Bound states of a waveguide link with two leads

· · ← A · · · ·
· · · B C · · ·
· · D E F · G ·
· H I J K L M N
O P Q R S · · ↓
· T · · U · · ·

The lettered columns are 3, 2, 3, 3, 3, 3, 2 and 3 wide, and the rows, from the top, 3, 3, 2, 2, 3 and 3 high. Each arrow continues its row or column to infinity. With hard walls, bound the eigenvalues λₙ of −∇² below the continuum.

Bounds are rounded outwards (lower ones down, upper ones up). Gaps and binding energies come from the printed numbers.

The leads are 3 wide, so the continuum's edge is π²/9 = 1.096623. Hersch's method gives each shared border its own number p, and adds p∫ψ² over that border to the energy on one side and −p∫ψ² on the other, which changes nothing in total. Each piece then separates into intervals with these Robin coefficients at their ends (∞ at walls), and λ₁ is at least the lowest piece's level. The table gives each interval's two coefficients and its ground state, with rounded constants and coordinates measured within the piece, and adds up the exact levels, each rounded down.

piece | x ends: ground state | y ends: ground state | level ≥
A | (0.93, ∞): sin(0.809(3−x)) | (−0.68, ∞): sinh(0.654(3−y)) | 0.653 − 0.428 = 0.225
B | (∞, 0.19): sin(0.622x) | (−0.42, 0.68): sinh(0.401(3−y) + 0.68) | 0.387 − 0.161 = 0.226
C | (−0.19, ∞): sin(0.363(3−x)) | (−0.23, ∞): sin(0.312(3−y)) | 0.131 + 0.097 = 0.228
D | (∞, −0.37): sinh(0.194x) | (−0.31, ∞): sin(0.514(2−y)) | −0.038 + 0.264 = 0.226
E | (0.37, 0.12): cos(0.368x − 0.79) | (−0.11, 0.42): cos(0.300y + 0.35) | 0.135 + 0.089 = 0.224
F | (−0.12, ∞): sin(0.434(3−x)) | (−0.1, 0.23): cos(0.197y + 0.47) | 0.188 + 0.038 = 0.226
G | (∞, ∞): sin(πx/2) | (−1.5, ∞): sinh(1.49(2−y)) | 2.467 − 2.228 = 0.239
H | (∞, −0.68): sinh(0.539x) | (−0.09, ∞): sin(0.724(2−y)) | −0.291 + 0.523 = 0.232
I | (0.68, −0.16): sin(0.205x + 0.29) | (0.11, 0.31): cos(0.434y − 0.25) | 0.042 + 0.188 = 0.230
J | (0.16, 0.17): cos(0.319x − 0.47) | (0.15, 0.11): cos(0.352y − 0.40) | 0.101 + 0.124 = 0.225
K | (−0.17, 1.49): sin(0.280(3−x) + 0.19) | (0.22, 0.1): cos(0.386y − 0.52) | 0.078 + 0.148 = 0.226
L | (−1.49, 1.13): cosh(1.49(3−x) + 0.99) | (∞, ∞): sin(πy/2) | −2.221 + 2.467 = 0.246
M | (−1.13, 1.02): cosh(1.13(2−x) + 1.5) | (∞, 1.5): sin(1.23y) | −1.280 + 1.507 = 0.227
N | (−1.02, ∞): sinh(1.02(3−x)) | (0.93, ∞): sin(1.13(2−y)) | −1.032 + 1.276 = 0.244
O | (∞, −0.94): sinh(0.933x) | (∞, ∞): sin(πy/3) | −0.871 + 1.096 = 0.225
P | (0.94, −0.33): sinh(0.0608x + 0.065) | (1.49, 0.09): sin(0.481y + 0.31) | −0.004 + 0.231 = 0.227
Q | (0.33, −0.11): sin(0.174x + 0.49) | (∞, −0.11): sin(0.442y) | 0.030 + 0.195 = 0.225
R | (0.11, 0.09): cos(0.252x − 0.41) | (∞, −0.15): sin(0.405y) | 0.063 + 0.164 = 0.227
S | (−0.09, ∞): sin(0.459(3−x)) | (0.94, −0.22): sin(0.139y + 0.15) | 0.210 + 0.019 = 0.229
T | (∞, ∞): sin(πx/2) | (∞, −1.49): sinh(1.49y) | 2.467 − 2.219 = 0.248
U | (∞, ∞): sin(πx/3) | (∞, −0.94): sinh(0.933y) | 1.096 − 0.871 = 0.225

The leads at A and N, with p = −0.93, have π²/9 − 0.93² ≥ 0.231. So λ₁ ≥ 0.224.

Cutting off a lead 1.5 widths down with a Robin wall of coefficient κ leaves a tail that costs at least its threshold minus κ². So λₙ is at least the smaller of that and the cut region's n-th level, which finite elements bound by Lehmann–Goerisch. The same functions, with tails that decay at the rate κ, give upper bounds. Binding is the edge minus the upper bound.

n | κ | lower | upper | binding/edge | gap/binding
1 | 0.9242 | 0.242244 | 0.242246 | 77.9% | 0.00023%
2 | 0.7901 | 0.472137 | 0.472143 | 56.9% | 0.00096%
3 | 0.7024 | 0.603015 | 0.603022 | 45.0% | 0.0014%
4 | 0.5393 | 0.805607 | 0.805628 | 26.5% | 0.0072%
5 | 0.4065 | 0.931307 | 0.931331 | 15.1% | 0.015%
6 | 0.1581 | 1.07159 | 1.07161 | 2.28% | 0.080%

Neumann cuts at the arrows' tails leave level 7 at or above 1.130, so exactly six levels lie below the edge. The maps give the trial probabilities in percent (uncertified), with the sign of ψ, or ± where both signs matter.

n = 1, with under 1% in the leads:
 ·  ·  · <1  ·  ·  ·  ·
 ·  ·  ·  4  2  ·  ·  ·
 ·  ·  3 15  7  · <1  ·
 · <1  9 24 10 <1 <1 <1
<1  1  7 13  5  ·  ·  ·
 · <1  ·  · <1  ·  ·  ·

n = 2, with under 1% in the leads:
  ·   ·   ·  <1   ·   ·   ·   ·
  ·   ·   ·  −9  −8   ·   ·   ·
  ·   ·  +2  −7 −11   ·  <1   ·
  ·  +2 +17  ±4  −5  <1  <1  <1
 <1  +7 +22  +5  −1   ·   ·   ·
  ·  <1   ·   ·  <1   ·   ·   ·

n = 3, with under 1% in the leads:
  ·   ·   ·  −1   ·   ·   ·   ·
  ·   ·   · −15  −9   ·   ·   ·
  ·   ·  −2  −7  −3   ·  <1   ·
  ·  −1  −5  +5  +9  <1  <1  <1
 <1  −3  −4 +14 +21   ·   ·   ·
  ·  <1   ·   ·  +1   ·   ·   ·

n = 4, with under 1% in the leads:
  ·   ·   ·  <1   ·   ·   ·   ·
  ·   ·   ·  ±1  +3   ·   ·   ·
  ·   ·  −5  −9  +4   ·  <1   ·
  ·  +3  ±7 −12  +6  <1  <1  <1
 +4 +23 +12  ±2  +8   ·   ·   ·
  ·  <1   ·   ·  +1   ·   ·   ·

n = 5, with 6% in the leads:
  ·   ·   · +19   ·   ·   ·   ·
  ·   ·   · +22  +4   ·   ·   ·
  ·   ·  −1  −4  −6   ·  <1   ·
  ·  −1  ±1  ±3  −7  <1  <1  <1
 −1  −2  ±3 +14  +5   ·   ·   ·
  ·  <1   ·   ·  +1   ·   ·   ·

n = 6, with 23% in the leads:
  ·   ·   · +17   ·   ·   ·   ·
  ·   ·   ·  ±3  −9   ·   ·   ·
  ·   ·  +5  ±4  −4   ·  <1   ·
  ·  +1  ±3  ±2  +2  <1  <1  <1
 +1  +2  −8 −12  +3   ·   ·   ·
  ·  <1   ·   ·  +1   ·   ·   ·